Choosing operators to bound an ionization energy: 4 electrons in 4 orbitals of FeH₂O₂²⁻ with its Fe–H3 bond stretched to 2.50 Å

FeH₂O₂²⁻, tetrahedral at the metal, with its Fe–H3 bond stretched from 1.60 to 2.50 Å. Bond lengths in Å: Fe–H2 1.60. We keep 4 electrons in 4 localized RHF/def2-SVP orbitals, and freeze the other 42. Filled in the mean field: 1 = σ(Fe–H2), 2 = σ(Fe–H3). Empty: 3 = dxy(Fe), 4 = σ*(Fe–H2).

Let a_p and b_p remove an up and a down electron from orbital p, and E_pq = a_p†a_q + b_p†b_q. Then H = Σ h_pq E_pq + ½ Σ (pq|rs) (E_pq E_rs − δ_qr E_ps) is defined by these rounded integrals, with h_pq = h_qp and (pq|rs) = (qp|rs) = (rs|pq). Any others are set to zero. That can drop small repulsion integrals. With that and the rounding, this H is only a model of the active space. Energies are in millihartree.
h11 = −977, h22 = −776, h33 = −621, h44 = −482, h12 = −8, h13 = 16, h14 = 43, h23 = −6, h24 = 23, h34 = 22
(11|11) = 539, (11|22) = 176, (11|33) = 350, (11|44) = 375, (22|22) = 468, (22|33) = 255, (22|44) = 226, (33|33) = 696, (33|44) = 479, (44|44) = 422
(13|13) = 17, (14|14) = 84, (23|23) = 31, (24|24) = 17, (34|34) = 33
(11|12) = −8, (11|13) = −3, (11|14) = −82, (11|23) = 31, (11|24) = 15, (11|34) = −42, (22|13) = −6, (22|14) = 20, (22|23) = −54, (22|24) = −50, (22|34) = 23, (33|12) = −2, (33|13) = −70, (33|14) = 97, (33|23) = 70, (33|24) = 10, (33|34) = −78, (44|12) = −3, (44|13) = −36, (44|14) = 27, (44|23) = 40, (44|24) = 11, (44|34) = −53
(12|14) = 4, (12|34) = 2, (13|14) = −25, (13|23) = −10, (13|34) = 18, (14|23) = 13, (14|34) = −12, (23|24) = 20, (23|34) = −17, (24|34) = −5

Let E₁ be the lowest energy of this finite-basis H for 4 electrons with total spin 0 (sector 1), and E₂ that for 3 electrons with total spin 1/2 (sector 2), in the same orbitals. To bound E₂ − E₁ we need both energies from both sides. ⟨H⟩ is linear in the moments γ_pq = ⟨E_pq⟩ and Γ(pq|rs) = ⟨E_pq E_rs⟩ − δ_qr γ_ps, the spin-free one- and two-electron reduced density matrices (RDMs). As H is real, we can take the state to be real, with γ_pq = γ_qp and Γ(pq|rs) = Γ(rs|pq) = Γ(qp|sr). Minimizing ⟨H⟩ over all values of the moments that meet a chosen set of necessary conditions is a semidefinite program, and gives a lower bound (the variational 2-RDM method, or bootstrap).

Our operators are the excitations E_pq, the triplet excitations M_pq = √6 b_p†a_q, the singlet pairs S_pq = b_q a_p + b_p a_q, the triplet pairs T_pq = √6 a_q a_p, the hole pairs S† and T†, and c_p = √2 a_p and c†. The square roots only clear fractions. Averaging a state over all directions of its spin leaves γ and Γ unchanged, so we always do so, for trial states too. Then γ and Γ determine the averages of our operators' products. Normal ordering gives
⟨E_pq†E_rs⟩ = δ_pr γ_qs + Γ(qp|rs)
⟨M_pq†M_rs⟩ = 3δ_pr γ_qs − Γ(qp|rs) − 2Γ(qs|rp)
⟨S_pq†S_rs⟩ = Γ(pr|qs) + Γ(ps|qr)
⟨T_pq†T_rs⟩ = Γ(pr|qs) − Γ(ps|qr)
For holes, add 2δ_pq w_rs + 2δ_rs w_pq − δ_ps w_rq − δ_rq w_ps to each Γ(pq|rs), where w = δ − γ.

The N-representability conditions that we impose are:
- Sum rules, two for the number of electrons and one for the total spin: in sector 1, Σ γ_pp = 4, Σ_r Γ(pq|rr) = 3γ_pq and Σ_r Γ(pr|rq) = 0, and in sector 2, Σ γ_pp = 3, Σ_r Γ(pq|rr) = 2γ_pq and Σ Γ(pq|qp) = 0.
- Box bounds: 0 ≤ γ_pp ≤ 2, 0 ≤ Γ(pp|qq) ≤ 4, and any other γ is within ±1 and Γ within ±2.
- ⟨A†A⟩ ≥ 0 for each single operator A above.
- The square O†O has ⟨O†O⟩ ≥ 0 for every real combination O of the operators in a chosen basis, so that their moment matrix ⟨A†B⟩ is positive semidefinite. It has a block for each type of operator, and the constant 1 counts as type E. Complete blocks give the P (S, T), Q (S†, T†) and G (E, M) conditions.

This H is small enough to diagonalize, so we do that first. To make a trial state for each sector, we take the main kets of its exact lowest state, and optimize and round their amplitudes. Each trial state, which we don't normalize, gives an upper bound. In its kets, pq creates the singlet pair a_p†b_q† + a_q†b_p†, pp creates a_p†b_p†, and a lone p creates a_p†.
ψ₁ = 200|11 22⟩ − 17|22 44⟩ − 7|11 33⟩ − 6|13 22⟩ + 6|22 34⟩ − 5|11 34⟩ + 4|14 22⟩ + 3|11 23⟩ − 3|11 44⟩ − 3|12 33⟩ − 3|14 23⟩ − 3|22 33⟩ + |14 33⟩ + |24 33⟩
Its energy is U₁ ≈ −1806.908, and its correlation energy, counted from its first ket, is 11.9. The orbitals hold 1.98, 1.99, 0.01 and 0.02 electrons.

ψ₂ = 500|11 2⟩ − 59|11 3⟩ − 52|22 1⟩ − 49|44 2⟩ − 44|11 4⟩ + 33|14 2⟩ − 23|13 2⟩ + 17|34 2⟩ − 9|33 2⟩ − 8|14 3⟩ + 8|22 4⟩ + 8|44 3⟩ − 3|33 1⟩ + 3|33 4⟩ + 3|44 1⟩
Its energy is U₂ ≈ −1865.521, and its correlation energy, counted from the determinant of its most occupied natural orbitals, is 13.4. The orbitals hold 1.95, 0.99, 0.02 and 0.04 electrons. We also solve each sector with complete blocks beforehand, and use those bounds and the exact energies to decide when to stop.

Each sector's gap is its U minus its lower bound, a gain is a rise of that bound, and the window on E₂ − E₁ is the sum of the two gaps. We use one basis for both sectors. We start with the operators that act only within orbitals {1, 4} or {2, 3}:
Complete blocks: c, c†
Block E: 1, E11, E14, E22, E23, E32, E33, E41, E44
Block M: M11, M14, M22, M23, M32, M33, M41, M44
Block S: all but S12, S13, S24 and S34
Block S†: all but S12†, S13†, S24† and S34†
Block T: T14, T23
Block T†: T14†, T23†
The bounds are then −3579 and −3723.

At each step we look for single operators or groups of up to three that would rule out either sector's minimizer, and shortlist them by cheap estimates that use the trial states. We try each candidate by solving both sectors again, and keep the one that narrows the window most per operator. Those that we show or work through are picked afterwards: the winner, the best for each sector alone, and a sample that favours the better ones. We give each with the lowest eigenvalue that its block would have at each sector's minimizer. It can gain only where that is negative. Choices are made before rounding, and ties or very near ties are broken arbitrarily. Gains, losses and computed bounds follow from the rounded gaps, so a very small gain or loss shows as zero. Moments, matrix entries, weights and other diagnostics are each rounded from unrounded values, so they can disagree in the last digits, or show as zero when small. Numbers are computed in floating point unless they are called proved. Proved bounds are rounded outwards, and their differences come from the printed numbers. By the minimizer we mean the optimal moments, taken near their analytic centre if they aren't unique.

The dual solution is a certificate: it writes ⟨H⟩ as the bound plus nonnegative terms, such as weighted squares. A term's slack is its value in ψ, so the slacks add up to the gap and show where the bound, or ψ, falls short. In a tight certificate, an operator's square can therefore have a large weight only if the operator nearly annihilates ψ. A certificate's split into squares isn't unique, so squares that we quote in different places can come from different splits.

Step 1. The gaps are 1772 and 1857. We try 19 candidates, and show 6.
Sector 2. Slack in each block or other part of the certificate, leaving out any that rounds to zero: box bounds 1832, single operators 1, E 3, M 1, S 1, S† 4, c 13, c† 2.
Sector 2. Terms with most slack, taking at most one from each block: 130(2 + Γ(22|34)) has 258; 128(2 − Γ(13|33)) has 256; 120(2 − Γ(22|24)) has 239.
The minimizer in sector 1 has Γ(22|24) = 2 (0.00 in ψ₁; coefficient −100 in ⟨H⟩, counting every term with this moment), γ22 = 1.95, γ24 = −0.31, γ44 = 0.05, Γ(22|22) = 1.91, Γ(22|44) = 0.09 and Γ(24|42) = −0.05. For O = M22 + M24,
⟨O†O⟩ = [3γ22 − 3Γ(22|22)] + [3γ44 − 2Γ(22|44) − Γ(24|42)] + 2[3γ24 − 3Γ(22|24)] = 0.12 + 0.02 − 13.86 = −13.72, against less than 0.1 in ψ₁.
add | eigenvalue in sector 1 | in sector 2 | gain in sector 1 | in sector 2
E13 | −5.0 | −5.3 | 606 | 650
E43 | −5.5 | −5.3 | 582 | 681
M12 | −12 | −11 | 132 | 96
M13 | −15 | −13 | 525 | 490
M21 | −13 | −11 | 214 | 122
M24 | −15 | −15 | 814 | 688
We keep M24, which moves an electron from σ*(Fe–H2) to σ(Fe–H3) and flips its spin. Since M24 puts an electron into the nearly full σ(Fe–H3), it nearly annihilates ψ₁, and its square averages to only 0.0065 there. The new certificate in sector 1 has M24 in the square of M24 − 0.32 M23 − 0.23 M11 − 0.07 M32 + …, with weight 101, and its cross terms with M24 supply all of the coefficient 40 of Γ(23|24) in ⟨H⟩.

Step 2. The gaps are 958 and 1169. We try 17 candidates, and show 5.
Sector 1. The off-diagonal moments that lower the minimizer's energy most, relative to ψ₁, are Γ(33|34) = 2 (0.00 in ψ₁; coefficient −156 in ⟨H⟩), Γ(13|33) = 2 (0.00 in ψ₁; coefficient −140 in ⟨H⟩), Γ(13|44) = 2 (0.00 in ψ₁; coefficient −72 in ⟨H⟩) and Γ(13|41) = 2 (0.00 in ψ₁; coefficient −50 in ⟨H⟩).
The minimizer in sector 2 has Γ(13|32) = 2 (0.01 in ψ₂; coefficient −20 in ⟨H⟩), γ33 = 0.07, Γ(13|31) = −0.04 and Γ(23|32) = 0.00. For O = E13 − E23,
⟨O†O⟩ = [γ33 + Γ(13|31)] + [γ33 + Γ(23|32)] − 2Γ(13|32) = 0.03 + 0.07 − 4.00 = −3.90, against 0.01 in ψ₂.
add | eigenvalue 1 | eigenvalue 2 | gain 1 | gain 2
E13 | −5.0 | −5.3 | 603 | 621
E31 | −4.2 | −4.6 | 497 | 539
E43 | −4.6 | −4.5 | 322 | 405
M13 | −14 | −13 | 468 | 475
M31 | −12 | −11 | 360 | 357
We keep E13, which moves an electron from dxy(Fe) to σ(Fe–H2). Since E13 takes an electron from the nearly empty dxy(Fe), it nearly annihilates ψ₂, and its square averages to only 0.011 there. The new certificate in sector 2 has E13 in the square of E11 + 0.96 E22 + 0.69 E13 − 0.37 E14 − 2.72 + …, with weight 96, and its cross terms with E13 supply all of the coefficient −50 of Γ(13|41) in ⟨H⟩.

Step 3. The gaps are 355 and 548. We try 19 candidates, and show 11.
Sector 1. Slack by part: box bounds 335, E 13, M 4, S 1, S† 2.
Sector 1. Terms with most slack: 47(2 − Γ(33|34)) has 94; 34(2 − Γ(23|43)) has 68.
The minimizer in sector 2 has Γ(14|34) = 2 (0.01 in ψ₂; coefficient −24 in ⟨H⟩), Γ(14|43) = 2 (0.01 in ψ₂; coefficient −24 in ⟨H⟩), γ11 = 1.39, γ13 = 0.37, γ33 = 0.42, γ44 = 0.24, Γ(14|14) = −0.30, Γ(14|41) = 0.04 and Γ(34|43) = −0.23. For O = E43 − 0.7 E14 − 0.6 E41,
⟨O†O⟩ = [γ33 + Γ(34|43)] + 0.49[γ44 + Γ(14|41)] + 0.36[γ11 + Γ(14|41)] − 1.4Γ(14|34) − 1.2[γ13 + Γ(14|43)] + 0.84Γ(14|14) = 0.19 + 0.14 + 0.51 − 2.80 − 2.84 − 0.25 = −5.05, against 0.66 in ψ₂.
add | eigenvalue 1 | eigenvalue 2 | gain 1 | gain 2
E34 | −4.5 | −4.8 | 277 | 417
E43 | −4.4 | −4.8 | 276 | 428
M12 | −10 | −8.5 | 77 | 49
M31 | −3.7 | −4.1 | 53 | 68
M34 | −12 | −11 | 278 | 399
M43 | −12 | −11 | 229 | 318
S13 | −3.9 | −4.1 | 50 | 96
S13† | −2.4 | −2.8 | 41 | 65
S34† | −3.7 | −4.4 | 107 | 187
T12†, T13† | −3.5 | −2.1 | 66 | 19
T24†, T34† | −1.7 | −2.9 | 28 | 36
We keep E43, which moves an electron from dxy(Fe) to σ*(Fe–H2).

Step 4. The gaps are 78.7 and 120.4. We try 20 candidates, and show 7.
Sector 1. Terms with most slack: 13(2 − Γ(11|12)) has 26; the square of E13 + 0.86 E43 − 0.73 E33 − 0.38 E14 + … with weight 65 has 17; 8.0(2 + Γ(12|14)) has 16.
The minimizer in sector 2 has Γ(12|14) = −2 (−0.02 in ψ₂; coefficient 8 in ⟨H⟩), γ11 = 1.69, γ22 = 0.99, γ44 = 0.13, Γ(11|11) = 1.48, Γ(22|44) = 0.01 and Γ(24|42) = −0.01. For O = S11† + 0.9 S24†,
⟨O†O⟩ = [4 − 4γ11 + 2Γ(11|11)] + 0.81[2 − γ22 − γ44 + Γ(22|44) + Γ(24|42)] + 3.6Γ(12|14) = 0.20 + 0.71 − 7.20 = −6.29, against 0.78 in ψ₂.
add | eigenvalue 1 | eigenvalue 2 | gain 1 | gain 2
E12 | −3.2 | −3.6 | 46.2 | 49.0
E24 | −0.12 | −2.1 | 3.8 | 34.4
E34 | −0.41 | −0.34 | 10.4 | 6.3
M21 | −10 | −10 | 48.4 | 47.1
S24† | −4.0 | −3.9 | 27.9 | 40.3
S34† | −0.39 | −0.50 | 10.6 | 4.3
T12†, T24† | −0.15 | −0.78 | 0.4 | 1.2
We keep M21, which moves an electron from σ(Fe–H2) to σ(Fe–H3) and flips its spin.

Step 5. The gaps are 30.3 and 73.3. We try 21 candidates, and show 7.
Sector 1. Terms with most slack: the square of E13 + 0.74 E43 − 0.61 E33 − 0.39 E14 + … with weight 67 has 16.
The minimizer in sector 2 has γ12 = 0.56 (0.10 in ψ₂; coefficient −16 in ⟨H⟩) and γ33 = 0.21 (0.02 in ψ₂). For A = T13†, B = T23† and C = T12†,
⟨A†A⟩ = 6 − 3γ11 − 3γ33 + Γ(11|33) − Γ(13|31) = 0.39
⟨A†B⟩ = −3γ12 + Γ(12|33) − Γ(13|32) = −1.45, ⟨B†B⟩ = 6 − 3γ22 − 3γ33 + Γ(22|33) − Γ(23|32) = 2.53
⟨A†C⟩ = −3γ23 + Γ(11|23) − Γ(12|31) = 0.22, ⟨B†C⟩ = 3γ13 + Γ(12|23) − Γ(13|22) = 0.50, ⟨C†C⟩ = 6 − 3γ11 − 3γ22 + Γ(11|22) − Γ(12|21) = 0.69
So O = A + 0.5B − 0.4C has ⟨O†O⟩ = −0.69, against 0.60 in ψ₂.
add | eigenvalue 1 | eigenvalue 2 | gain 1 | gain 2
E24 | −0.090 | −0.91 | 3.9 | 32.1
E31 | −0.12 | −0.22 | 9.9 | 9.4
M12 | −0.12 | −1.5 | 1.6 | 8.9
S24 | −0.87 | −1.4 | 10.3 | 33.4
S24† | −0.26 | −0.70 | 12.9 | 29.4
S34† | −0.45 | −0.48 | 16.1 | 4.5
T12†, T13† | −0.14 | −0.71 | 2.6 | 3.3
We keep S24, which takes a singlet pair from σ(Fe–H3) and σ*(Fe–H2).

Step 6. The gaps are 20.03 and 39.9. We try 24 candidates, and show 8.
The minimizer in sector 2 has Γ(12|32) = −0.40 (−0.01 in ψ₂; coefficient 0 in ⟨H⟩), γ11 = 1.72, γ22 = 1.07, γ33 = 0.14, Γ(11|33) = 0.11, Γ(13|31) = 0.11 and Γ(22|22) = 0.18. For O = S22† + 0.8 S13†,
⟨O†O⟩ = [4 − 4γ22 + 2Γ(22|22)] + 0.64[2 − γ11 − γ33 + Γ(11|33) + Γ(13|31)] + 3.2Γ(12|32) = 0.08 + 0.23 − 1.28 = −0.97, against 0.08 in ψ₂.
add | eigenvalue 1 | eigenvalue 2 | gain 1 | gain 2
E21, E31 | −0.13 | −0.66 | 10.15 | 10.6
M31 | −0.30 | −0.44 | 7.27 | 5.3
M43 | −0.13 | −0.31 | 1.26 | 1.7
S34 | −0.26 | −0.53 | 11.00 | 12.1
S12†, S24†, S34† | −0.36 | −0.78 | 15.86 | 23.6
S13† | −0.092 | −0.67 | 1.79 | 2.1
S34† | −0.36 | −0.49 | 14.14 | 8.4
T12†, T24†, T34† | −0.13 | −0.16 | 3.17 | 1.0
We keep S34, which takes a singlet pair from dxy(Fe) and σ*(Fe–H2).

Step 7. The gaps are 9.03 and 27.84. We try 23 candidates, and show 7.
Sector 2. Terms with most slack: the square of M24 + 0.26 M22 + 0.23 M44 + 0.08 M14 + … with weight 44 has 6; the square of E22 + 0.82 E11 + 0.58 E13 − 2.51 + … with weight 124 has 4.2; the square of S34 − 0.74 S24 − 0.62 S44 − 0.29 S11 + … with weight 28 has 3.3.
The minimizer in sector 2 has γ12 = 0.50 (0.10 in ψ₂; coefficient −16 in ⟨H⟩) and γ24 = −0.23 (−0.08 in ψ₂; coefficient 46 in ⟨H⟩). For A = S22†, B = S14† and C = S24†,
⟨A†A⟩ = 4 − 4γ22 + 2Γ(22|22) = 0.07
⟨A†B⟩ = 2Γ(12|42) = 0.00, ⟨B†B⟩ = 2 − γ11 − γ44 + Γ(11|44) + Γ(14|41) = 0.23
⟨A†C⟩ = −2γ24 + 2Γ(22|24) = 0.46, ⟨B†C⟩ = −γ12 + Γ(12|44) + Γ(14|42) = −0.52, ⟨C†C⟩ = 2 − γ22 − γ44 + Γ(22|44) + Γ(24|42) = 0.88
So O = A − 0.8B − 0.7C has ⟨O†O⟩ = −0.58, against 0.26 in ψ₂.
add | eigenvalue 1 | eigenvalue 2 | gain 1 | gain 2
M12 | −0.068 | −0.87 | 0.47 | 5.21
M34 | −0.025 | −0.26 | 0.53 | 5.57
S12 | −0.079 | −0.85 | 1.69 | 6.79
S13 | −0.087 | −0.22 | 3.44 | 5.19
S24† | −0.033 | −0.31 | 1.98 | 14.73
S34† | −0.064 | −0.077 | 4.31 | 3.86
T13 | −0.036 | −0.23 | 0.55 | 6.67
We keep S24†, which puts a singlet pair into σ(Fe–H3) and σ*(Fe–H2). To see why S22† and S24† go together, note that S22†|11 4⟩ = −2 S24†|11 2⟩. These kets have amplitudes −44 and 500 in ψ₂, so they cancel in S22† − 0.18 S24†. Its square averages to 0.056 in ψ₂, against 0.085 for S22† alone. The new certificate in sector 2 has S24† in the square of S22† − 0.34 S24† − 0.34 S14† − 0.25 S23† + …, with weight 68, and its cross terms with S24† supply all of the coefficient −16 of γ12 in ⟨H⟩.

Step 8. The gaps are 7.05 and 13.11. We try 20 candidates, and show 10.
Sector 1. Slack by part: E 4.0, M 0.4, S 1.7, S† 0.8, T 0.1, T† 0.1.
Sector 1. Terms with most slack: the square of E13 + 0.47 E11 − 0.4 E33 − 0.88 + … with weight 83 has 3.1; the square of S34 + 0.09 S44 + 0.06 S22 + 0.05 S14 + … with weight 159 has 1.3.
Sector 2. Slack by part: single operators 0.3, E 5.0, M 2.6, S 2.5, S† 2.1, T 0.6.
The minimizer in sector 2 has Γ(12|22) = 0.56 (0.10 in ψ₂; coefficient 0 in ⟨H⟩) and Γ(12|32) = −0.23 (−0.01 in ψ₂; coefficient 0 in ⟨H⟩). For A = M12, B = M23 and C = M22,
⟨A†A⟩ = 3γ22 − 2Γ(11|22) − Γ(12|21) = 0.53
⟨A†B⟩ = −3Γ(12|32) = 0.69, ⟨B†B⟩ = 3γ33 − 2Γ(22|33) − Γ(23|32) = 0.18
⟨A†C⟩ = −3Γ(12|22) = −1.69, ⟨B†C⟩ = 3γ23 − 3Γ(22|23) = −0.33, ⟨C†C⟩ = 3γ22 − 3Γ(22|22) = 2.66
So O = A − 0.6B + 0.4C has ⟨O†O⟩ = −1.0, against 0.46 in ψ₂.
add | eigenvalue 1 | eigenvalue 2 | gain 1 | gain 2
E21 | −0.033 | −0.47 | 0.64 | 1.73
E21, E31 | −0.059 | −0.48 | 2.52 | 4.41
E24 | −0.027 | −0.065 | 0.92 | 1.23
M12 | −0.029 | −0.80 | 0.29 | 1.27
M13 | −0.18 | −0.82 | 2.32 | 4.27
S13 | −0.065 | −0.38 | 2.46 | 3.72
S13† | −0.068 | −0.49 | 1.81 | 3.46
S34† | −0.043 | −0.064 | 2.48 | 2.82
T24 | −0.00010 | −0.22 | 0.01 | 3.30
T34 | −0.048 | −0.057 | 1.17 | 0.56
We keep M13, which moves an electron from dxy(Fe) to σ(Fe–H2) and flips its spin. The new certificate in sector 2 has M13 in the square of M13 + 0.62 M44 + 0.5 M33 + 0.32 M14 + …, with weight 23, and its cross terms with M13 supply −70 of the coefficient −140 of Γ(13|33) in ⟨H⟩.

Step 9. The gaps are 4.73 and 8.84. We try 22 candidates, and show 6.
The minimizer in sector 2 has Γ(11|11) = 1.79 (1.93 in ψ₂) and Γ(13|14) = 0.17 (0.07 in ψ₂; coefficient −50 in ⟨H⟩). For A = S11†, B = S34† and C = S44†,
⟨A†A⟩ = 4 − 4γ11 + 2Γ(11|11) = 0.067
⟨A†B⟩ = 2Γ(13|14) = 0.35, ⟨B†B⟩ = 2 − γ33 − γ44 + Γ(33|44) + Γ(34|43) = 1.94
⟨A†C⟩ = 2Γ(14|14) = −0.39, ⟨B†C⟩ = −2γ34 + 2Γ(34|44) = −0.03, ⟨C†C⟩ = 4 − 4γ44 + 2Γ(44|44) = 3.88
So O = A − 0.2B + 0.1C has ⟨O†O⟩ = −0.033, against 0.037 in ψ₂.
add | eigenvalue 1 | eigenvalue 2 | gain 1 | gain 2
E21 | −0.010 | −0.063 | 0.26 | 1.05
E24 | −0.018 | −0.037 | 0.97 | 0.70
S12 | −0.024 | −0.29 | 1.02 | 1.69
S34† | −0.037 | −0.058 | 2.03 | 2.95
T13 | −0.010 | −0.088 | 0.19 | 1.58
T12†, T13†, T24† | −0.020 | −0.040 | 0.50 | 0.09
We keep S34†, which puts a singlet pair into dxy(Fe) and σ*(Fe–H2). The new certificate in sector 2 has S34† in the square of S11† − 0.68 S22† + 0.27 S24† − 0.15 S34† + …, with weight 54, and its cross terms with S34† supply −33 of the coefficient −50 of Γ(13|14) in ⟨H⟩.

Step 10. The gaps are 2.703 and 5.89. We try 26 candidates, and show 10.
Sector 2. Terms with most slack: the square of E22 + 0.55 E13 + 0.49 E43 − 1.75 + … with weight 67 has 1.4; the square of S11† − 0.97 S22† + 0.36 S24† + 0.23 S14† + … with weight 40 has 1.2; the square of M11 − 0.61 M24 − 0.41 M13 + 0.37 M44 + … with weight 8.1 has 0.8.
Sector 2. Off the diagonal, the energy is lowered most by Γ(22|23) = 0.04 (−0.01 in ψ₂; coefficient −108 in ⟨H⟩), Γ(23|44) = −0.05 (−0.01 in ψ₂; coefficient 80 in ⟨H⟩) and Γ(14|33) = −0.017 (0.000 in ψ₂; coefficient 194 in ⟨H⟩).
The minimizer in sector 2 has Γ(14|24) = 0.15 (−0.01 in ψ₂; coefficient 0 in ⟨H⟩), Γ(12|22) = 0.23 (0.10 in ψ₂; coefficient 0 in ⟨H⟩), Γ(11|22) = 1.92, Γ(12|21) = −1.01, Γ(22|22) = 0.12, Γ(24|24) = −0.01 and Γ(44|44) = 0.03. For O = S44 + 0.8 S22 − 0.6 S12,
⟨O†O⟩ = 2Γ(44|44) + 1.28Γ(22|22) + 0.36[Γ(11|22) + Γ(12|21)] + 3.2Γ(24|24) − 2.4Γ(14|24) − 1.92Γ(12|22) = 0.06 + 0.15 + 0.33 − 0.03 − 0.36 − 0.44 = −0.29, against 0.25 in ψ₂.
add | eigenvalue 1 | eigenvalue 2 | gain 1 | gain 2
E21 | −0.0085 | −0.066 | 0.350 | 0.68
E31 | −0.0074 | −0.0086 | 0.663 | 0.48
E34 | −0.0037 | −0.018 | 0.149 | 0.82
M12, M34, M43 | −0.039 | −0.29 | 0.752 | 1.75
S12 | −0.015 | −0.27 | 0.593 | 1.40
S13 | −0.0061 | −0.12 | 0.319 | 0.84
S12† | −0.014 | −0.10 | 0.632 | 0.62
T24 | −0.0063 | −0.13 | 0.055 | 1.39
T13†, T24† | −0.014 | −0.020 | 0.431 | 0.01
T24† | −0.013 | 0.070 | 0.308 | 0.00
We keep S12, which takes a singlet pair from σ(Fe–H2) and σ(Fe–H3).

Step 11. The gaps are 2.110 and 4.49. We try 23 candidates, and show 7.
The minimizer in sector 1 has Γ(14|32) = 0.015 (0.009 in ψ₁; coefficient 26 in ⟨H⟩) and Γ(12|34) = −0.001 (−0.006 in ψ₁; coefficient 4 in ⟨H⟩). For A = S13, B = S24 and C = S44,
⟨A†A⟩ = Γ(11|33) + Γ(13|31) = 0.010
⟨A†B⟩ = Γ(12|34) + Γ(14|32) = 0.0133, ⟨B†B⟩ = Γ(22|44) + Γ(24|42) = 0.014
⟨A†C⟩ = 2Γ(14|34) = 0.014, ⟨B†C⟩ = 2Γ(24|44) = 0.000, ⟨C†C⟩ = 2Γ(44|44) = 0.030
So O = A − 0.7B − 0.4C has ⟨O†O⟩ = −0.0082, against 0.0092 in ψ₁.
add | eigenvalue 1 | eigenvalue 2 | gain 1 | gain 2
E21 | −0.0047 | −0.010 | 0.139 | 0.43
E24 | −0.012 | −0.022 | 0.520 | 0.27
E34 | −0.0039 | −0.015 | 0.205 | 0.49
M12, M31, M43 | −0.020 | −0.29 | 0.452 | 1.57
M12, M34, M43 | −0.023 | −0.29 | 0.456 | 1.78
S13 | −0.0069 | −0.19 | 0.347 | 1.35
S12† | −0.011 | −0.14 | 0.311 | 0.64
We keep S13, which takes a singlet pair from σ(Fe–H2) and dxy(Fe). Note that S13|13 2⟩ = S11|11 2⟩. These kets have amplitudes −23 and 500 in ψ₂, so they cancel in S13 + 0.046 S11. Its square averages to 0.013 in ψ₂, against 0.021 for S13 alone. The new certificate in sector 2 has S13 in the square of S34 − 0.88 S14 + 0.79 S13 + 0.03 S11 + …, with weight 42, and its cross terms with S13 supply −59 of the coefficient −84 of Γ(11|34) in ⟨H⟩.

Step 12. The gaps are 1.763 and 3.14. We try 23 candidates, and show 6.
Sector 2. Slack by part: single operators 0.03, E 1.21, M 1.15, S 0.34, S† 0.33, T 0.08.
Sector 2. Terms with most slack: the square of E22 − 0.72 E14 − 0.53 E23 − 1.94 + … with weight 42 has 0.9; the square of M44 + 0.84 M11 + 0.81 M14 + 0.53 M33 + … with weight 24 has 0.7.
Sector 2. Off the diagonal, the energy is lowered most by Γ(22|23) = 0.017 (−0.005 in ψ₂; coefficient −108 in ⟨H⟩), Γ(23|44) = −0.030 (−0.006 in ψ₂; coefficient 80 in ⟨H⟩) and Γ(14|33) = −0.009 (0.000 in ψ₂; coefficient 194 in ⟨H⟩).
The minimizer in sector 2 has Γ(11|12) = 0.167 (0.10 in ψ₂; coefficient −16 in ⟨H⟩), Γ(12|21) = −0.986 (−0.961 in ψ₂; coefficient 0 in ⟨H⟩), γ12 = 0.138 (0.10 in ψ₂; coefficient −16 in ⟨H⟩), γ11 = 1.92, γ22 = 1.004, Γ(11|11) = 1.87, Γ(11|22) = 1.91, Γ(12|22) = 0.104 and Γ(22|22) = 0.05. For O = E12 + 0.4 E22 − 0.3 E11,
⟨O†O⟩ = [γ22 + Γ(12|21)] + 0.16[γ22 + Γ(22|22)] + 0.09[γ11 + Γ(11|11)] + 0.8Γ(12|22) − 0.6[γ12 + Γ(11|12)] − 0.24Γ(11|22) = 0.018 + 0.169 + 0.341 + 0.083 − 0.183 − 0.458 = −0.030, against 0.038 in ψ₂.
add | eigenvalue 1 | eigenvalue 2 | gain 1 | gain 2
E12 | −0.0031 | −0.062 | 0.161 | 0.96
E24 | −0.010 | −0.029 | 0.366 | 0.57
E31 | −0.0042 | −0.0024 | 0.371 | 0.17
M12 | −0.0072 | −0.045 | 0.120 | 0.69
M34, M43 | −0.012 | −0.030 | 0.235 | 0.58
T34 | −0.0067 | −0.061 | 0.123 | 0.71
We keep E12, which moves an electron from σ(Fe–H3) to σ(Fe–H2).

Step 13. The gaps are 1.602 and 2.178. We try 24 candidates, and show 9.
Sector 1. Slack by part: E 0.59, M 0.30, S 0.44, S† 0.21, T 0.03, T† 0.03.
Sector 1. Terms with most slack: the square of E14 − 0.44 E11 + 0.3 E43 + 0.83 + … with weight 182 has 0.41; the square of M44 + 0.83 M11 + 0.74 M33 − 0.2 M23 + … with weight 67 has 0.24.
The minimizer in sector 2 has Γ(44|44) = 0.0215 (0.0187 in ψ₂) and γ24 = −0.086 (−0.077 in ψ₂; coefficient 46 in ⟨H⟩). For A = M44, B = M42 and C = M41,
⟨A†A⟩ = 3γ44 − 3Γ(44|44) = 0.0432
⟨A†B⟩ = 3γ24 − 3Γ(24|44) = −0.262, ⟨B†B⟩ = 3γ22 − 2Γ(22|44) − Γ(24|42) = 2.97
⟨A†C⟩ = 3γ14 − 3Γ(14|44) = 0.361, ⟨B†C⟩ = 3γ12 − 2Γ(12|44) − Γ(14|42) = 0.36, ⟨C†C⟩ = 3γ11 − 2Γ(11|44) − Γ(14|41) = 5.77
So O = A + 0.1B − 0.07C has ⟨O†O⟩ = −0.0068, against 0.011 in ψ₂.
add | eigenvalue 1 | eigenvalue 2 | gain 1 | gain 2
E21 | −0.0023 | −0.0034 | 0.064 | 0.158
E21, E31, E42 | −0.0064 | −0.015 | 0.644 | 0.753
E24, E31 | −0.012 | −0.0093 | 0.762 | 0.342
E31 | −0.0037 | −0.0025 | 0.354 | 0.155
M42 | −0.0023 | −0.025 | 0.030 | 0.763
M43 | −0.00074 | −0.011 | 0.007 | 0.271
S12† | −0.0046 | −0.0080 | 0.117 | 0.042
T12 | −0.0012 | −0.027 | 0.017 | 0.614
T24 | −0.00062 | −0.017 | 0.001 | 0.199
We keep M42, which moves an electron from σ(Fe–H3) to σ*(Fe–H2) and flips its spin.

Step 14. The gaps are 1.572 and 1.415. We try 24 candidates, and show 9.
The minimizer in sector 1 has Γ(13|24) = 0.08 (0.03 in ψ₁; coefficient 0 in ⟨H⟩). For A = E24, B = E31 and C = E32,
⟨A†A⟩ = γ44 + Γ(24|42) = 0.0016
⟨A†B⟩ = Γ(13|24) = 0.080, ⟨B†B⟩ = γ11 + Γ(13|31) = 1.97
⟨A†C⟩ = Γ(23|24) = −0.055, ⟨B†C⟩ = γ12 + Γ(13|32) = 0.00, ⟨C†C⟩ = γ22 + Γ(23|32) = 1.99
So O = A − 0.04B + 0.03C has ⟨O†O⟩ = −0.0032, against 0.0020 in ψ₁.
add | eigenvalue 1 | eigenvalue 2 | gain 1 | gain 2
E21, E31, E42 | −0.0060 | −0.012 | 0.641 | 0.452
E21, E42 | −0.0034 | −0.0086 | 0.246 | 0.271
E24, E31 | −0.011 | −0.0074 | 0.749 | 0.190
M34 | −0.0048 | −0.013 | 0.115 | 0.324
M34, M43 | −0.0067 | −0.021 | 0.149 | 0.417
M43 | −0.00055 | −0.0083 | 0.006 | 0.125
S13† | −0.0046 | −0.00044 | 0.073 | 0.021
T34 | −0.0029 | −0.010 | 0.046 | 0.039
T34† | −0.00079 | 0.085 | 0.010 | 0.000
We keep E24 and E31.

Step 15. The gaps are 0.823 and 1.225. We try 20 candidates, and show 10.
The minimizer in sector 2 has γ44 = 0.0360 (0.0372 in ψ₂) and Γ(14|24) = −0.028 (−0.015 in ψ₂; coefficient 0 in ⟨H⟩). For A = M44, B = M14, C = M34 and D = M42,
⟨A†A⟩ = 3γ44 − 3Γ(44|44) = 0.0485
⟨A†B⟩ = −3Γ(14|44) = 0.0338, ⟨B†B⟩ = 3γ44 − 2Γ(11|44) − Γ(14|41) = 0.0674
⟨A†C⟩ = −3Γ(34|44) = 0.0204, ⟨B†C⟩ = −2Γ(13|44) − Γ(14|43) = −0.0200, ⟨C†C⟩ = 3γ44 − 2Γ(33|44) − Γ(34|43) = 0.091
⟨A†D⟩ = 3γ24 − 3Γ(24|44) = −0.210, ⟨B†D⟩ = −3Γ(14|24) = 0.084, ⟨C†D⟩ = −3Γ(24|34) = 0.003, ⟨D†D⟩ = 3γ22 − 2Γ(22|44) − Γ(24|42) = 2.97
So O = A − 0.7B − 0.4C + 0.1D has ⟨O†O⟩ = −0.0031, against 0.0060 in ψ₂.
add | eigenvalue 1 | eigenvalue 2 | gain 1 | gain 2
E21 | −0.0027 | −0.0044 | 0.109 | 0.139
E34 | −0.0019 | −0.0017 | 0.125 | 0.139
E42 | −0.0028 | −0.0046 | 0.193 | 0.158
M12, M34, M43 | −0.0072 | −0.021 | 0.151 | 0.639
M34 | −0.0014 | −0.011 | 0.038 | 0.384
M34, M43 | −0.0039 | −0.021 | 0.094 | 0.502
S12† | −0.0041 | −0.0092 | 0.055 | 0.115
S13† | −0.00057 | −0.00038 | 0.014 | 0.018
T24 | −0.0016 | −0.012 | 0.010 | 0.141
T34 | 0.0005 | −0.0092 | 0.000 | 0.058
We keep M34, which moves an electron from σ*(Fe–H2) to dxy(Fe) and flips its spin. The new certificate in sector 2 has M34 in the square of M44 + 0.42 M11 − 0.39 M34 + 0.28 M24 + …, with weight 35, and its cross terms with M34 supply 15 of the coefficient 80 of Γ(23|44) in ⟨H⟩.

Step 16. The gaps are 0.785 and 0.841. We try 19 candidates, and show 8.
Sector 1. Terms with most slack: the square of E24 − 0.78 E11 + 0.69 E43 + 1.5 + … with weight 56 has 0.22; the square of S44 − 0.94 S23 + 0.88 S34 + 0.69 S33 + … with weight 22 has 0.14.
The minimizer in sector 2 has Γ(12|23) = 0.08 (0.04 in ψ₂; coefficient 0 in ⟨H⟩) and Γ(11|44) = 0.020 (0.023 in ψ₂). For A = T14, B = T23 and C = T12,
⟨A†A⟩ = Γ(11|44) − Γ(14|41) = 0.015
⟨A†B⟩ = Γ(12|43) − Γ(13|42) = −0.0096, ⟨B†B⟩ = Γ(22|33) − Γ(23|32) = 0.011
⟨A†C⟩ = Γ(11|24) − Γ(12|41) = −0.233, ⟨B†C⟩ = Γ(12|23) − Γ(13|22) = 0.175, ⟨C†C⟩ = Γ(11|22) − Γ(12|21) = 2.89
So O = A − 0.7B + 0.1C has ⟨O†O⟩ = −0.0084, against 0.0040 in ψ₂.
add | eigenvalue 1 | eigenvalue 2 | gain 1 | gain 2
E21 | −0.0020 | −0.0023 | 0.084 | 0.048
E42 | −0.0029 | −0.0035 | 0.197 | 0.122
M43 | −0.0022 | −0.010 | 0.056 | 0.118
T12 | 0.0015 | −0.0065 | 0.000 | 0.076
T13 | −0.0020 | −0.0088 | 0.086 | 0.157
T24 | −0.00079 | −0.0074 | 0.005 | 0.063
T13† | −0.00079 | 0.046 | 0.005 | 0.000
T24† | −0.0020 | 0.033 | 0.086 | 0.000
We keep E42, which moves an electron from σ(Fe–H3) to σ*(Fe–H2).

Step 17. The gaps are 0.588 and 0.719. We try 16 candidates, and show 9.
Sector 1. Terms with most slack: the square of E11 + 0.77 E44 − 0.75 E43 − 2.01 + … with weight 98 has 0.19; the square of M11 + 0.61 M44 + 0.5 M14 + 0.26 M33 + … with weight 51 has 0.10; the square of S33 + 0.74 S44 + 0.22 S14 − 0.21 S24 + … with weight 40 has 0.05.
Sector 2. Slack by part: E 0.23, M 0.33, S 0.09, S† 0.07.
Sector 2. Off the diagonal, the energy is lowered most by Γ(22|24) = 0.015 (0.008 in ψ₂; coefficient −100 in ⟨H⟩), Γ(23|44) = −0.013 (−0.006 in ψ₂; coefficient 80 in ⟨H⟩) and Γ(14|23) = −0.047 (−0.025 in ψ₂; coefficient 26 in ⟨H⟩).
The minimizer in sector 1 has Γ(11|44) = 0.0031 (0.0051 in ψ₁) and Γ(14|41) = 0.0009 (0.0000 in ψ₁; coefficient 84 in ⟨H⟩). For A = T14 and B = T13,
⟨A†A⟩ = Γ(11|44) − Γ(14|41) = 0.0022
⟨A†B⟩ = Γ(11|34) − Γ(13|41) = 0.0084, ⟨B†B⟩ = Γ(11|33) − Γ(13|31) = 0.014
So O = A − 0.5B has ⟨O†O⟩ = −0.0027, against 0.0014 in ψ₁.
add | eigenvalue 1 | eigenvalue 2 | gain 1 | gain 2
E34 | −0.0022 | −0.00065 | 0.194 | 0.057
M12 | −0.0013 | −0.0067 | 0.024 | 0.137
M31 | −0.0023 | −0.0034 | 0.029 | 0.055
S12† | −0.0026 | −0.0044 | 0.041 | 0.021
S13† | −0.00049 | −0.00025 | 0.016 | 0.014
T12, T24, T34 | −0.0031 | −0.0088 | 0.121 | 0.234
T13 | −0.0028 | −0.0072 | 0.158 | 0.101
T13† | −0.0015 | 0.044 | 0.016 | 0.000
T24† | −0.0028 | 0.033 | 0.158 | 0.000
We keep T13, which takes a triplet pair from σ(Fe–H2) and dxy(Fe).

Step 18. The gaps are 0.430 and 0.618. We try 17 candidates, and show 8.
The minimizer in sector 1 has Γ(11|44) = 0.0040 (0.0051 in ψ₁). For A = T14†, B = T13† and C = T34†,
⟨A†A⟩ = 6 − 3γ11 − 3γ44 + Γ(11|44) − Γ(14|41) = 0.0107
⟨A†B⟩ = −3γ34 + Γ(11|34) − Γ(13|41) = 0.0226, ⟨B†B⟩ = 6 − 3γ11 − 3γ33 + Γ(11|33) − Γ(13|31) = 0.047
⟨A†C⟩ = −3γ13 + Γ(13|44) − Γ(14|43) = 0.166, ⟨B†C⟩ = 3γ14 + Γ(13|34) − Γ(14|33) = 0.09, ⟨C†C⟩ = 6 − 3γ33 − 3γ44 + Γ(33|44) − Γ(34|43) = 5.92
So O = A − 0.4B − 0.02C has ⟨O†O⟩ = −0.0027, against 0.00085 in ψ₁.
add | eigenvalue 1 | eigenvalue 2 | gain 1 | gain 2
E34 | −0.0016 | −0.00072 | 0.098 | 0.061
M12 | −0.00087 | −0.0085 | 0.015 | 0.177
M12, M31, M43 | −0.0040 | −0.010 | 0.094 | 0.228
M31, M43 | −0.0030 | −0.0046 | 0.046 | 0.076
M43 | −0.0016 | −0.0027 | 0.026 | 0.032
S13† | −0.00023 | −0.00077 | 0.009 | 0.034
T13† | −0.0024 | 0.040 | 0.034 | 0.000
T13†, T34† | −0.0036 | 0.040 | 0.097 | 0.000
We keep M12, which moves an electron from σ(Fe–H3) to σ(Fe–H2) and flips its spin.

With 19 operators added, the gaps are 0.415 and 0.441. We stop here, because little is left to gain in this way. Complete blocks would leave 0.198 and 0.143.

The sum-of-squares certificate for the conditions that we chose, rounded to rational numbers and verified in exact arithmetic, proves E₁ ≥ −1807.324. These are some of its main squares:
weight | operator | slack
212 | E14 + 0.26 E33 + 0.09 E41 − 0.19 + … | 0.050
102 | S22† − 0.4 S23† − 0.26 S24† + 0.04 S34† + … | 0.011
99 | S11† − 0.33 S14† + 0.08 S44† − 0.05 S34† + … | 0.027
32 | E11 − 0.87 E43 + 0.72 E44 − 2 + … | 0.071
Note that E14|22 44⟩ = E41|11 22⟩. These kets have amplitudes −17 and 200 in ψ₁, so they cancel in E14 + 0.085 E41. Its square averages to 0.0053 in ψ₁, against 0.019 for E14 alone.

The sum-of-squares certificate for the conditions that we chose, rounded to rational numbers and verified in exact arithmetic, proves E₂ ≥ −1865.963. These are some of its main squares:
weight | operator | slack
113 | E14 − 0.53 E11 − 0.33 E44 + 1.25 + … | 0.068
88 | S22† − 0.23 S23† − 0.18 S24† + … | 0.031
65 | S11† − 0.26 S14† + 0.08 S44† − 0.06 S34† + … | 0.029
64 | S14 − 0.33 S44 + 0.2 S13 − 0.16 S24 + … | 0.008
Note that S22†|11 3⟩ = −2 S23†|11 2⟩. These kets have amplitudes −59 and 500 in ψ₂, so they cancel in S22† − 0.24 S23†. Its square averages to 0.032 in ψ₂, against 0.085 for S22† alone.

With the trial states, we have proved −1807.324 ≤ E₁ ≤ −1806.908 and −1865.963 ≤ E₂ ≤ −1865.521, and so −59.055 ≤ E₂ − E₁ ≤ −58.197. In particular, sector 2 is the lower. This holds for this rounded H, and is not a bound for the real molecule. Our earlier diagonalization gave E₂ − E₁ ≈ −58.514.